Sum-rule bounds on the polarizability of HSO⁻

HSO⁻ lies in the yz plane, with z pointing from S to O and H on the +y side. It has S–H = 1.44 Å, S–O = 1.61 Å and ∠HSO = 109°. Ĥ is the Coulomb Hamiltonian of 8 electrons (18 more are frozen) in 8 orbitals: 2a″² 9a′² 10a′² 3a″² of Hartree–Fock (RHF) in aug-cc-pVDZ, and the 4 virtual combinations spanning their coupled response to an electric field along z. Its rounded integrals define a finite-basis problem, not the continuum one. Energies are in Eh, with totals counted from E(RHF) = −472.938 Eh. The Fock levels are 2a″ −0.271 (62% on O), 9a′ −0.262 (55% on O), 10a′ −0.157 (65% on O), 3a″ −0.080 (62% on S), v₁ 0.372, v₂ 0.433, v₃ 0.434 and v₄ 0.579. Percentages are uncertified weights of orbitals on atoms and, below, of vectors in excitations i → a of the RHF determinant (only the largest are listed).

ψ is the lowest of 900 ¹A′ states (in Cs). An excited state n, at ω above it, has strength s = |⟨n|Z|ψ⟩|², where Z sums the electrons' coordinates. Bound α_zz = 2Σs/ω in atomic units, from the sums m_k = Σsωᵏ, which are expectation values in ψ, and a sharp floor under ω. Bounds are rounded outwards. Widths are taken from the printed bounds; other table entries, intermediate steps and diagnostics use unrounded values.

Z takes ψ into 899 excited ¹A′ states, as 40% 9a′ → v₁, 29% 10a′ → v₂ and 24% 3a″ → v₃. The lowest (91% 10a′ → v₁) has ω ≥ Δ = 0.240. Both ψ and Δ come from an untimed diagonalization, and are then verified. The sums are m₀ = 7.08105, m₁ = 2.82686, m₂ = 1.19184 and m₃ = 0.554385. Putting every ω at Δ gives Unsöld's α_zz ≤ 2m₀/Δ = 14.162/0.240 ≈ 59.1. The mean is a₁ = m₁/m₀ = 0.39922, so by convexity α_zz ≥ 14.162/0.39922 ≈ 35.4. With the variance b₁² = m₂/m₀ − a₁² ≈ 0.00894, the worst case is a 2×2 matrix with elements a₁, b₁ and a* that has one level at Δ. That needs a* = 0.240 + 0.00894/(0.39922 − 0.240) ≈ 0.296, so α_zz ≤ 14.162/(0.39922 − 0.00894/0.2962) ≈ 38.4. From m₃ the true element is a₂ ≈ 0.8419, and 14.162/(0.39922 − 0.00894/0.8419) ≈ 36.44 is a lower bound again. In general the sums through m_2k fix k Lanczos steps, and α_zz = 2m₀/(a₁ − b₁²/(a₂ − b₂²/…)). As the derivatives of 1/ω alternate in sign, this is too low when cut off after a_k (Gauss), and too high when closed by the a* that puts a pole at Δ (Radau):
k | a_k | b_k | a* | α_zz ≥ | ≤ | width/middle
1 | 0.3992 | 0.09456 | 0.2962 | 35.4 | 38.4 | 8.1%
2 | 0.8419 | 0.3893 | 0.5177 | 36.44 | 36.99 | 1.5%
3 | 1.028 | 0.5869 | 0.9153 | 36.65 | 36.83 | 0.49%
4 | 1.671 | 0.7451 | 0.9748 | 36.725 | 36.783 | 0.16%
5 | 2.220 | 0.9488 | 0.9630 | 36.742 | 36.762 | 0.054%
6 | 2.269 | 1.136 | 1.227 | 36.7478 | 36.7551 | 0.020%

The 6 steps take 5 ms. At k = 2, Gauss puts the rounded strengths 6.796 at 0.380 and 0.285 at 0.861, and Radau 0.753 at 0.240, 6.242 at 0.409 and 0.086 at 1.110. The uncertified spectrum's main lines are 0.886 at 0.290 (88% 3a″ → v₃), 3.67 at 0.383 (54% 9a′ → v₁) and 1.69 at 0.458 (56% 3a″ → v₄). Radau's pole at Δ gives 17% of its bound, but the real level only 0.29% of α_zz. The upper side has 43% of the unrounded slack. The oscillator strengths sum to 2m₁ = 5.65, against 8 active electrons.

For comparison, coupled Hartree–Fock with all electrons and all of aug-cc-pVDZ gives α_zz = 40.5 (uncertified). At a frequency ν < 0.240, 2/ω becomes 1/(ω − ν) + 1/(ω + ν). At k = 6, the ν² coefficient of α_zz lies in [267.9, 269.6], and α_zz(ν) in:
ν | k = 1 | k = 2 | k = 6
0.072 | [36.6, 40.5] | [37.78, 38.59] | [38.197, 38.216]
0.14 | [40.4, 48.8] | [42.0, 44.3] | [42.99, 43.11]
0.22 | [50.9, 126.4] | [54.5, 82.5] | [58.5, 63.6]